Be₂⁶⁺ at a bond length of 0.7, lowest ³Σu⁺ state: a two-sided bound from Temple's inequality, with a James–Coolidge function

Electrons 1 and 2 move around two fixed nuclei on the z axis: A, of charge 4, at z = −0.35, and B, of charge 4, at z = 0.35. Electron 1's distances from them are a₁ and b₁, electron 2's are a₂ and b₂, u is the distance between the electrons, and ∇ acts on the coordinates of both. E is the lowest level that is unchanged by rotations about the axis and by reflections in planes through it, is odd in z, and is antisymmetric in 1 and 2. In atomic units, without the constant Coulomb energy between A and B,
  H = −∇²/2 + V, with V = −4/a₁ − 4/a₂ − 4/b₁ − 4/b₂ + 1/u.
The task is to bound E from both sides, without a basis set. Proved bounds are rounded outwards at each step, starting from unrounded values, and the window comes from the printed bounds.

Use the prolate spheroidal coordinates λ₁ = (a₁ + b₁)/0.7 and μ₁ = (a₁ − b₁)/0.7, let p₁ = λ₁² − μ₁², and likewise for electron 2, so that V = 1/u − 160λ₁/(7p₁) − 160λ₂/(7p₂). The state is a function of λ₁, μ₁, λ₂, μ₂ and u that is antisymmetric in 1 and 2, and odd when μ₁ and μ₂ both change sign. With Δ = ∇²,
  |∇λ₁|² = 400(λ₁² − 1)/(49p₁), |∇μ₁|² = 400(1 − μ₁²)/(49p₁), |∇u|² = 2, Δλ₁ = 800λ₁/(49p₁), Δμ₁ = −800μ₁/(49p₁), Δu = 4/u,
  ∇λ₁·∇u = (λ₁(p₁ − λ₂² − μ₂² + 400u²/49) + 2λ₂μ₁μ₂)/(2up₁),
  ∇μ₁·∇u = −(μ₁(−p₁ − λ₂² − μ₂² + 400u²/49) + 2λ₁λ₂μ₂)/(2up₁),
and likewise with 1 and 2 exchanged. The other products of gradients are 0.

Let E₁ be the next level among states of this form. On these states (H − E)(H − E₁) ≥ 0, as no level lies between. For a trial state with mean ⟨H⟩ < E₁ and variance σ² = ⟨H²⟩ − ⟨H⟩², that gives
  ⟨H⟩ − σ²/(E₁ − ⟨H⟩) ≤ E ≤ ⟨H⟩ (Temple's inequality).
E₁ may be replaced by a proved lower bound that is still above ⟨H⟩, but not by a variational estimate, which is too high. So first bound E₁ from below.

Leaving out the repulsion can only lower each level, and leaves sums of two orbital energies. The two orbitals have opposite angular momenta about the axis, and a larger angular momentum costs more. The lowest such state of this form is 1σg1σu, and every other is at least as high as 1σg2σu, 2σg1σu or 1πu1πg.

To bound the orbital energies from below, let T = (k² − ∇²)/2 for one electron, and let −U be its attraction to the nuclei. By the Birman–Schwinger principle, it has as many levels below −k²/2 as kT⁻¹U has eigenvalues above k. For one nucleus of charge Z, that operator's eigenvalues are Z/n, and its eigenfunctions are the Sturmians of shell n, which are hydrogen-like orbitals that all have the exponent k. Keep the shells n ≤ N on each nucleus, and raise its other eigenvalues to Z/(N + 1). The result is the constant 8/(N + 1) plus an operator of finite rank, whose eigenvalues come from the Sturmians' overlaps, such as (1 + kR) exp(−kR) for two 1s Sturmians a distance R apart. Solving for k, separately for each parity in x, y and z, gives these lower bounds:
  orbital | N = 1 | N = 2 | N = 3
  1σg | −18.88 | −16.11 | −15.48
  2σg | −8.01 | −6.14 | −5.52
  1σu | −16.99 | −13.10 | −11.99
  1πu | −8.01 | −6.60 | −6.38
  2σu | −8.01 | −5.33 | −4.59
  1πg | −8.01 | −4.37 | −3.81
Those for N = 3 were verified in interval arithmetic. They give −20.07 for 1σg2σu, −17.51 for 2σg1σu and −10.19 for 1πu1πg, which proves E₁ ≥ −20.07.

Now take ψ = P exp(−S), with P a polynomial and S = α(λ₁ + λ₂). Then
  Hψ = (WP + ∇S·∇P − ΔP/2) exp(−S), with W = V + ΔS/2 − |∇S|²/2.
If every term of P has a factor 1 + u/2 or u², the term P/u cancels from Hψ, which simplifies the integrals, though a triplet's exact cusp would need 1 + u/4. The variance is the mean square of Hψ/ψ − ⟨H⟩, the deviation of the local energy. The tables of regions show where that is large, but do not steer the search. Each round screens the unused terms in a fixed list of 48, with rough integrals and exponents. It shortlists the three that look best and, at random, up to three that look poorer, optimizes these more accurately, and keeps whichever gives the least σ². From round 4 on, it also keeps the runner-up, not counting near-ties, if that cuts σ² by a further 12% or so. For each state that is kept, P is optimized again after S is rounded. These rounds are only computed, and the last state is then treated rigorously.

Start with S = 1.6(λ₁ + λ₂) and P = (1 + u/2)(μ₁ − μ₂).
Then ⟨H⟩ ≈ −24.17 and σ² ≈ 27. Temple's correction is about 27/4.1 ≈ 6.6.

Round 1. Of five regions, which may overlap, these have the largest shares of the variance:
  region | probability | share of σ² | mean deviation there
  an electron within 0.1 of a nucleus | 9% | 60% | −6
  an electron over 0.5 from both nuclei | 35% | 21% | 0.8
  μ₁μ₂ < −0.4 | 36% | 53% | −3
With the parameters that minimize σ² for each shortlisted term:
  term | its coefficient | ⟨H⟩ | σ²
  u²(λ₂²μ₁ − λ₁²μ₂) | 0.11 | −24.03 | 25.3
  (1 + u/2)(λ₂μ₁³μ₂² − λ₁μ₁²μ₂³) | 0.32 | −24.44 | 19.6
  (1 + u/2)(μ₁²μ₂ − μ₁μ₂²) | −0.94 | −24.59 | 9.33
  (1 + u/2)(λ₂μ₁²μ₂ − λ₁μ₁μ₂²) | −0.54 | −24.65 | 9.82
  (1 + u/2)(λ₁μ₁³μ₂² − λ₂μ₁²μ₂³) | 0.58 | −24.64 | 11.3
Keep (1 + u/2)(μ₁²μ₂ − μ₁μ₂²). Rounded, S = 1.6(λ₁ + λ₂) and P = (1 + u/2)(μ₁ − μ₂ − (μ₁²μ₂ − μ₁μ₂²)).
Then ⟨H⟩ ≈ −24.57 and σ² ≈ 9.4. Temple's correction is about 9.4/4.5 ≈ 2.1.

Round 2. Of five regions, which may overlap, these have the largest shares of the variance:
  region | probability | share of σ² | mean deviation there
  an electron within 0.1 of a nucleus | 11% | 25% | −1.8
  an electron over 0.5 from both nuclei | 31% | 27% | 0.4
  μ₁μ₂ < −0.4 | 52% | 21% | within ±0.05
With the parameters that minimize σ² for each shortlisted term:
  term | its coefficient | ⟨H⟩ | σ²
  (1 + u/2)(λ₁μ₁³ − λ₂μ₂³) | 0.30 | −24.78 | 3.63
  u²(μ₁³μ₂² − μ₁²μ₂³) | 0.53 | −24.62 | 7.27
  (1 + u/2)(λ₁²μ₁³ − λ₂²μ₂³) | 0.21 | −24.80 | 4.26
  (1 + u/2)(λ₁λ₂μ₁³ − λ₁λ₂μ₂³) | 0.15 | −24.69 | 5.16
  (1 + u/2)(λ₂³μ₁ − λ₁³μ₂) | −0.016 | −24.65 | 8.70
Keep (1 + u/2)(λ₁μ₁³ − λ₂μ₂³). Rounded, S = 1.66(λ₁ + λ₂) and P = (1 + u/2)(μ₁ − μ₂ − (μ₁²μ₂ − μ₁μ₂²) + 0.3(λ₁μ₁³ − λ₂μ₂³)).
Then ⟨H⟩ ≈ −24.79 and σ² ≈ 3.7. Temple's correction is about 3.7/4.7 ≈ 0.79.

Round 3. Of five regions, which may overlap, these have the largest shares of the variance:
  region | probability | share of σ² | mean deviation there
  an electron within 0.1 of a nucleus | 11% | 41% | −0.1
  an electron over 0.5 from both nuclei | 31% | 32% | 0.2
  μ₁μ₂ > 0.4 | 1% | 34% | −3
With the parameters that minimize σ² for each shortlisted term:
  term | its coefficient | ⟨H⟩ | σ²
  (1 + u/2)(λ₁μ₁²μ₂ − λ₂μ₁μ₂²) | 0.50 | −24.83 | 2.38
  (1 + u/2)(λ₂μ₁ − λ₁μ₂) | −0.23 | −24.85 | 2.50
  (1 + u/2)(λ₁λ₂²μ₁ − λ₁²λ₂μ₂) | −0.011 | −24.79 | 3.59
One more, within 2% of the best, is left out of the table.
Keep (1 + u/2)(λ₁μ₁²μ₂ − λ₂μ₁μ₂²). Rounded, S = 1.6(λ₁ + λ₂) and P = (1 + u/2)(μ₁ − μ₂ − 1.5(μ₁²μ₂ − μ₁μ₂²) + 0.3(λ₁μ₁³ − λ₂μ₂³) + 0.5(λ₁μ₁²μ₂ − λ₂μ₁μ₂²)).
Then ⟨H⟩ ≈ −24.83 and σ² ≈ 2.4. Temple's correction is about 2.4/4.8 ≈ 0.50.

Round 4. Of five regions, which may overlap, these have the largest shares of the variance:
  region | probability | share of σ² | mean deviation there
  an electron within 0.1 of a nucleus | 11% | 28% | 0.1
  an electron over 0.5 from both nuclei | 32% | 40% | 0.4
  μ₁μ₂ < −0.4 | 47% | 25% | −0.1
With the parameters that minimize σ² for each shortlisted term:
  term | its coefficient | ⟨H⟩ | σ²
  (1 + u/2)(μ₁⁴μ₂³ − μ₁³μ₂⁴) | −0.20 | −24.83 | 1.80
  (1 + u/2)(μ₁⁴μ₂ − μ₁μ₂⁴) | −0.16 | −24.83 | 2.00
  u²(μ₁⁴μ₂ − μ₁μ₂⁴) | −0.33 | −24.84 | 1.73
  (1 + u/2)(λ₁μ₁³μ₂² − λ₂μ₁²μ₂³) | 0.18 | −24.84 | 1.84
Keep u²(μ₁⁴μ₂ − μ₁μ₂⁴). Rounded, S = 1.6(λ₁ + λ₂) and P = (1 + u/2)(μ₁ − μ₂ − 1.3(μ₁²μ₂ − μ₁μ₂²) + 0.24(λ₁μ₁³ − λ₂μ₂³) + 0.5(λ₁μ₁²μ₂ − λ₂μ₁μ₂²)) − 0.3u²(μ₁⁴μ₂ − μ₁μ₂⁴).
Then ⟨H⟩ ≈ −24.84 and σ² ≈ 1.8. Temple's correction is about 1.8/4.8 ≈ 0.38.

Round 5. Of five regions, which may overlap, these have the largest shares of the variance:
  region | probability | share of σ² | mean deviation there
  an electron within 0.1 of a nucleus | 10% | 21% | 0.2
  an electron over 0.5 from both nuclei | 33% | 48% | 0.5
  μ₁μ₂ < −0.4 | 47% | 17% | −0.2
With the parameters that minimize σ² for each shortlisted term:
  term | its coefficient | ⟨H⟩ | σ²
  (1 + u/2)(λ₁μ₁ − λ₂μ₂) | 0.42 | −24.89 | 0.999
  (1 + u/2)(λ₂μ₁³μ₂² − λ₁μ₁²μ₂³) | no gain (meaning under about 1%)
  (1 + u/2)(μ₁⁴μ₂ − μ₁μ₂⁴) | −0.045 | −24.84 | 1.71
  (1 + u/2)(λ₁λ₂²μ₁ − λ₁²λ₂μ₂) | −0.0083 | −24.85 | 1.69
  (1 + u/2)(λ₂μ₁ − λ₁μ₂) | −0.17 | −24.88 | 1.16
  (1 + u/2)(λ₁²μ₁ − λ₂²μ₂) | 0.095 | −24.87 | 1.26
Keep (1 + u/2)(λ₁μ₁ − λ₂μ₂). Rounded, S = 1.74(λ₁ + λ₂) and P = (1 + u/2)(μ₁ − μ₂ − 1.6(μ₁²μ₂ − μ₁μ₂²) + 0.35(λ₁μ₁³ − λ₂μ₂³) + 0.4(λ₁μ₁²μ₂ − λ₂μ₁μ₂²) + 0.4(λ₁μ₁ − λ₂μ₂)) − 0.7u²(μ₁⁴μ₂ − μ₁μ₂⁴).
Then ⟨H⟩ ≈ −24.88 and σ² ≈ 1.0. Temple's correction is about 1.0/4.8 ≈ 0.21.

Round 6. With the parameters that minimize σ² for each shortlisted term:
  term | its coefficient | ⟨H⟩ | σ²
  (1 + u/2)(λ₂μ₁²μ₂ − λ₁μ₁μ₂²) | −0.37 | −24.895 | 0.709
  (1 + u/2)(λ₁λ₂²μ₁ − λ₁²λ₂μ₂) | −0.013 | −24.889 | 0.979
  (1 + u/2)(λ₂³μ₁ − λ₁³μ₂) | −0.0086 | −24.890 | 0.960
  (1 + u/2)(λ₂²μ₁²μ₂ − λ₁²μ₁μ₂²) | −0.12 | −24.896 | 0.726
  (1 + u/2)(λ₁³μ₁ − λ₂³μ₂) | no gain
  (1 + u/2)(λ₁λ₂μ₁²μ₂ − λ₁λ₂μ₁μ₂²) | −0.24 | −24.892 | 0.777
Keep (1 + u/2)(λ₂μ₁²μ₂ − λ₁μ₁μ₂²). Rounded, S = 1.8(λ₁ + λ₂) and P = (1 + u/2)(μ₁ − μ₂ − (μ₁²μ₂ − μ₁μ₂²) + 0.4(λ₁μ₁³ − λ₂μ₂³) + 0.2(λ₁μ₁²μ₂ − λ₂μ₁μ₂²) + 0.53(λ₁μ₁ − λ₂μ₂) − 0.4(λ₂μ₁²μ₂ − λ₁μ₁μ₂²)) − 0.7u²(μ₁⁴μ₂ − μ₁μ₂⁴).
Then ⟨H⟩ ≈ −24.893 and σ² ≈ 0.72. Temple's correction is about 0.72/4.8 ≈ 0.15.

Round 7. Of five regions, which may overlap, these have the largest shares of the variance:
  region | probability | share of σ² | mean deviation there
  an electron within 0.1 of a nucleus | 11% | 18% | 0.1
  an electron over 0.5 from both nuclei | 30% | 35% | −0.1
  μ₁μ₂ < −0.4 | 50% | 26% | 0.1
With the parameters that minimize σ² for each shortlisted term:
  term | its coefficient | ⟨H⟩ | σ²
  (1 + u/2)(λ₂²μ₁²μ₂ − λ₁²μ₁μ₂²) | no gain
  (1 + u/2)(μ₁³ − μ₂³) | 0.29 | −24.898 | 0.601
  (1 + u/2)(μ₁⁴μ₂³ − μ₁³μ₂⁴) | −0.23 | −24.897 | 0.603
  u²(μ₁ − μ₂) | −0.46 | −24.904 | 0.508
The table's best two together give σ² ≈ 0.297.
Keep u²(μ₁ − μ₂) and (1 + u/2)(μ₁³ − μ₂³). Rounded, S = 1.72(λ₁ + λ₂) and P = (1 + u/2)(μ₁ − μ₂ − 1.4(μ₁²μ₂ − μ₁μ₂²) + 0.13(λ₁μ₁³ − λ₂μ₂³) + 0.3(λ₁μ₁²μ₂ − λ₂μ₁μ₂²) + 0.8(λ₁μ₁ − λ₂μ₂) − 0.45(λ₂μ₁²μ₂ − λ₁μ₁μ₂²) + 0.4(μ₁³ − μ₂³)) − 0.7u²(μ₁⁴μ₂ − μ₁μ₂⁴) − 0.7u²(μ₁ − μ₂).
Then ⟨H⟩ ≈ −24.911 and σ² ≈ 0.30. Temple's correction is about 0.30/4.8 ≈ 0.063.

Round 8. With the parameters that minimize σ² for each shortlisted term:
  term | its coefficient | ⟨H⟩ | σ²
  (1 + u/2)(μ₁⁴μ₂ − μ₁μ₂⁴) | −0.14 | −24.911 | 0.254
  (1 + u/2)(μ₁⁴μ₂³ − μ₁³μ₂⁴) | −0.24 | −24.912 | 0.207
  u²(μ₁²μ₂ − μ₁μ₂²) | no gain
  (1 + u/2)(λ₂²μ₁³ − λ₁²μ₂³) | −0.021 | −24.911 | 0.267
The table's best two together give σ² ≈ 0.179.
Keep (1 + u/2)(μ₁⁴μ₂³ − μ₁³μ₂⁴) and (1 + u/2)(μ₁⁴μ₂ − μ₁μ₂⁴). Rounded, S = 1.72(λ₁ + λ₂) and P = (1 + u/2)(μ₁ − μ₂ − 0.9(μ₁²μ₂ − μ₁μ₂²) + 0.15(λ₁μ₁³ − λ₂μ₂³) + 0.1(λ₁μ₁²μ₂ − λ₂μ₁μ₂²) + 0.74(λ₁μ₁ − λ₂μ₂) − 0.56(λ₂μ₁²μ₂ − λ₁μ₁μ₂²) + 0.38(μ₁³ − μ₂³) − 0.2(μ₁⁴μ₂³ − μ₁³μ₂⁴) − 0.11(μ₁⁴μ₂ − μ₁μ₂⁴)) − 0.2u²(μ₁⁴μ₂ − μ₁μ₂⁴) − 0.7u²(μ₁ − μ₂).
Then ⟨H⟩ ≈ −24.912 and σ² ≈ 0.18. Temple's correction is about 0.18/4.8 ≈ 0.038.

Round 9. Of five regions, which may overlap, these have the largest shares of the variance:
  region | probability | share of σ² | mean deviation there
  an electron within 0.1 of a nucleus | 11% | 25% | −0.1
  an electron over 0.5 from both nuclei | 30% | 35% | 0.03
  μ₁μ₂ > 0.4 | 1% | 33% | −1.2
With the parameters that minimize σ² for each shortlisted term:
  term | its coefficient | ⟨H⟩ | σ²
  (1 + u/2)(μ₁³μ₂² − μ₁²μ₂³) | 0.22 | −24.912 | 0.153
  u⁴(μ₁ − μ₂) | no gain
  (1 + u/2)(λ₁λ₂μ₁³ − λ₁λ₂μ₂³) | −0.055 | −24.913 | 0.160
  (1 + u/2)(λ₂μ₁ − λ₁μ₂) | 0.10 | −24.911 | 0.172
  (1 + u/2)(λ₁μ₁³μ₂² − λ₂μ₁²μ₂³) | 0.18 | −24.912 | 0.147
Keep (1 + u/2)(λ₁μ₁³μ₂² − λ₂μ₁²μ₂³). Rounded, S = 1.72(λ₁ + λ₂) and P = (1 + u/2)(μ₁ − μ₂ − 0.87(μ₁²μ₂ − μ₁μ₂²) + 0.13(λ₁μ₁³ − λ₂μ₂³) + 0.08(λ₁μ₁²μ₂ − λ₂μ₁μ₂²) + 0.74(λ₁μ₁ − λ₂μ₂) − 0.5(λ₂μ₁²μ₂ − λ₁μ₁μ₂²) + 0.38(μ₁³ − μ₂³) − 0.09(μ₁⁴μ₂³ − μ₁³μ₂⁴) − 0.2(μ₁⁴μ₂ − μ₁μ₂⁴) + 0.18(λ₁μ₁³μ₂² − λ₂μ₁²μ₂³)) − 0.07u²(μ₁⁴μ₂ − μ₁μ₂⁴) − 0.7u²(μ₁ − μ₂).
Then ⟨H⟩ ≈ −24.912 and σ² ≈ 0.15. Temple's correction is about 0.15/4.8 ≈ 0.031.

Round 10. With the parameters that minimize σ² for each shortlisted term:
  term | its coefficient | ⟨H⟩ | σ²
  u²(μ₁³ − μ₂³) | −0.10 | −24.913 | 0.140
  u²(μ₁³μ₂² − μ₁²μ₂³) | −0.43 | −24.913 | 0.118
  u³(μ₁²μ₂ − μ₁μ₂²) | 0.24 | −24.913 | 0.124
  (1 + u/2)(μ₁³μ₂² − μ₁²μ₂³) | no gain
  u²(λ₂²μ₁ − λ₁²μ₂) | 0.014 | −24.912 | 0.142
One more, within 2% of the best, is left out of the table.
Keep u²(μ₁³μ₂² − μ₁²μ₂³). Rounded, S = 1.71(λ₁ + λ₂) and P = (1 + u/2)(μ₁ − μ₂ − 0.85(μ₁²μ₂ − μ₁μ₂²) + 0.13(λ₁μ₁³ − λ₂μ₂³) + 0.08(λ₁μ₁²μ₂ − λ₂μ₁μ₂²) + 0.7(λ₁μ₁ − λ₂μ₂) − 0.46(λ₂μ₁²μ₂ − λ₁μ₁μ₂²) + 0.38(μ₁³ − μ₂³) − 0.18(μ₁⁴μ₂³ − μ₁³μ₂⁴) − 0.18(μ₁⁴μ₂ − μ₁μ₂⁴) + 0.25(λ₁μ₁³μ₂² − λ₂μ₁²μ₂³)) − 0.25u²(μ₁⁴μ₂ − μ₁μ₂⁴) − 0.7u²(μ₁ − μ₂) − 0.43u²(μ₁³μ₂² − μ₁²μ₂³).
Then ⟨H⟩ ≈ −24.913 and σ² ≈ 0.12. Temple's correction is about 0.12/4.8 ≈ 0.025.

Round 11. Of five regions, which may overlap, these have the largest shares of the variance:
  region | probability | share of σ² | mean deviation there
  u < 0.3 | 1% | 22% | −1.0
  an electron over 0.5 from both nuclei | 30% | 47% | 0.01
  μ₁μ₂ > 0.4 | 1% | 33% | −0.5
With the parameters that minimize σ² for each shortlisted term:
  term | its coefficient | ⟨H⟩ | σ²
  (1 + u/2)(λ₂μ₁³μ₂² − λ₁μ₁²μ₂³) | no gain
  u²(μ₁²μ₂ − μ₁μ₂²) | 0.25 | −24.913 | 0.113
  u²(λ₂μ₁²μ₂ − λ₁μ₁μ₂²) | 0.12 | −24.913 | 0.107
  u²(λ₂μ₁ − λ₁μ₂) | 0.077 | −24.913 | 0.111
  (1 + u/2)(λ₁λ₂²μ₁ − λ₁²λ₂μ₂) | −0.0057 | −24.913 | 0.116
The table's best two together give σ² ≈ 0.0926.
Keep u²(λ₂μ₁²μ₂ − λ₁μ₁μ₂²) and u²(λ₂μ₁ − λ₁μ₂). Rounded, S = 1.72(λ₁ + λ₂) and P = (1 + u/2)(μ₁ − μ₂ − 0.77(μ₁²μ₂ − μ₁μ₂²) + 0.14(λ₁μ₁³ − λ₂μ₂³) + 0.02(λ₁μ₁²μ₂ − λ₂μ₁μ₂²) + 0.75(λ₁μ₁ − λ₂μ₂) − 0.56(λ₂μ₁²μ₂ − λ₁μ₁μ₂²) + 0.39(μ₁³ − μ₂³) − 0.1(μ₁⁴μ₂³ − μ₁³μ₂⁴) − 0.18(μ₁⁴μ₂ − μ₁μ₂⁴) + 0.26(λ₁μ₁³μ₂² − λ₂μ₁²μ₂³)) − 0.3u²(μ₁⁴μ₂ − μ₁μ₂⁴) − 0.9u²(μ₁ − μ₂) − 0.2u²(μ₁³μ₂² − μ₁²μ₂³) + 0.2u²(λ₂μ₁²μ₂ − λ₁μ₁μ₂²) + 0.1u²(λ₂μ₁ − λ₁μ₂).
Then σ² ≈ 0.096.
One more round still finds a gain, but only 11 rounds were planned, so stop here.

For the last state kept, Neumann's expansion of 1/u reduces the integrals to one dimension, where they were enclosed in interval arithmetic. One term of (Hψ)² has a factor 1/u², which that expansion can't treat. It is the square of a vector's component along the line between the electrons, and where they are close it was bounded by the whole vector's square, which adds a little to the variance. The result is ⟨H⟩ ≈ −24.91251 and σ² ≤ 0.102. Temple's correction is at most 0.102/4.84 ≤ 0.0211, which proves −24.9337 ≤ E ≤ −24.9125, a window of 0.021.